Cutting an open chain of 11 sites into fragments: lower bounds in the Hubbard model

The 11 sites have one orbital each, and the 10 bonds are 1–2–…–11. The Hamiltonian is H = −t Σ hᵢⱼ + Σ εᵢnᵢ + U Σ nᵢ↑nᵢ↓, where hᵢⱼ = Σσ (c†ᵢσ cⱼσ + h.c.) hops along a bond. Here t = 1 and U = 12, so energies are in units of t. The site energy εᵢ is 1 on sites 1 and 11, and 0 elsewhere.

We bound E₀, the lowest energy of this finite lattice model with nine electrons, using interacting pieces of at most four sites.

Bounds are rounded outwards (lower ones down, upper ones up). Gaps and percentages come from the printed numbers.

From above, the best determinant found gives −2.581 and a Lanczos vector of spin 1/2 over 152,460 determinants gives E₀ ≤ −3.743, with a hopping energy of −6.82. For a lower bound, put xᵢ = nᵢ − 1 and qᵢ = xᵢ²/2. Since Σxᵢ = −2, the on-site terms equal 12Σqᵢ + x₁ + x₁₁ − 10, and any multiple μ(Σxᵢ + 2) can be subtracted. If H is cut into pieces, E₀ is at least the sum of their lowest eigenvalues, each taken over all electron numbers N and spins S (Anderson's bound).

Start with the stars (a site and its neighbours). A piece that lies inside a larger one is dropped. Each term is shared equally among those of the nine pieces that contain it. Here μ = −4.2, which leaves a constant of −1.6. Like pieces share a row.

piece | how many | N, S | energy ≥
−h₁₂ − 0.5h₂₃ + 12q₁ + 6q₂ + 4q₃ + 5.2x₁ + 2.1x₂ + 1.4x₃ | 2 | 3, 1/2 | −0.542
−0.5(h₂₃ + h₃₄) + 6q₂ + 4(q₃ + q₄) + 2.1x₂ + 1.4(x₃ + x₄) | 2 | 3, 1/2 | −0.325
−0.5(h₃₄ + h₄₅) + 4(q₃ + q₄ + q₅) + 1.4(x₃ + x₄ + x₅) | 5 | 3, 1/2 | −0.354

So E₀ ≥ −1.6 − 2×0.542 − 2×0.325 − 5×0.354 = −5.104. The pieces' ground states disagree: ⟨h₂₃⟩ is 0.35 in {1, 2, 3} but 0.51 in {2, 3, 4} (the symmetry-averaged trial state has 0.75), and ⟨q₃⟩ is 0.009 in {1, 2, 3} but 0.033 in {2, 3, 4} (the trial state has 0.107). Moving a little of a term to the piece where it contributes the higher energy raises the sum.

The next table tunes the shares, then adds a free-electron piece that spans the whole graph (its minimum is −Σ|one-electron levels|), and then lets overlapping pieces trade terms Sᵢ·Sⱼ, xᵢxⱼ and longer hops that cancel in the sum. Each entry has its own tuned μ.

pieces | how many | sites in each | equal | tuned | free piece | trades | gap/hopping energy | seconds
bonds | 10 | 2 | −6.329 | −6.073 | −6.073 | −6.073 | 34% | 0.6
stars | 9 | 3 | −4.911 | −4.498 | −4.498 | −4.498 | 11% | 1
connected sets of four | 8 | 4 | −4.704 | −4.115 | −4.115 | −4.099 | 5.2% | 1.8

For the connected sets of four, the three steps remove 61%, 0% and 2% of the equal shares' gap.

Here is a whole certificate on the connected sets of four, with the shares from the column “tuned” rounded. Here μ = −4.4, which leaves a constant of −1.2. Two pieces are left with no terms. Copies are images under the symmetry (1↔11, 2↔10, 3↔9, 4↔8, 5↔7). A piece's slack is its mean in the symmetry-averaged trial state less its bound.

piece | copies | N, S | energy ≥ | slack
−(h₁₂ + h₂₃) − 0.55h₃₄ + 12(q₁ + q₂) + 9.15q₃ + 3q₄ + 5.4x₁ + 4.4x₂ + 3.25x₃ + x₄ | 2 | 3, 1/2 | −0.731 | 0.046
−0.45(h₃₄ + h₅₆) − 0.75h₄₅ + 2.85q₃ + 7.35q₄ + 7.15q₅ + 2.7q₆ + 1.15x₃ + 2.75x₄ + 2.55x₅ + x₆ | 2 | 3, 1/2 | −0.491 | 0.095
−0.25h₄₅ − 0.35h₅₆ − 0.2h₆₇ + 1.65q₄ + 3.6q₅ + 3.3q₆ + 1.25q₇ + 0.65x₄ + 1.35x₅ + 1.2x₆ + 0.5x₇ | 2 | 3, 1/2 | −0.247 | 0.057

So E₀ ≥ −1.2 − 2×0.731 − 2×0.491 − 2×0.247 = −4.138. The slacks of all copies add up to 0.396, which is this certificate's gap up to rounding, and 48% of that lies in the piece on {3, 4, 5, 6} and its image. The best entry in the table of all the cuts gives −4.099 ≤ E₀ ≤ −3.743.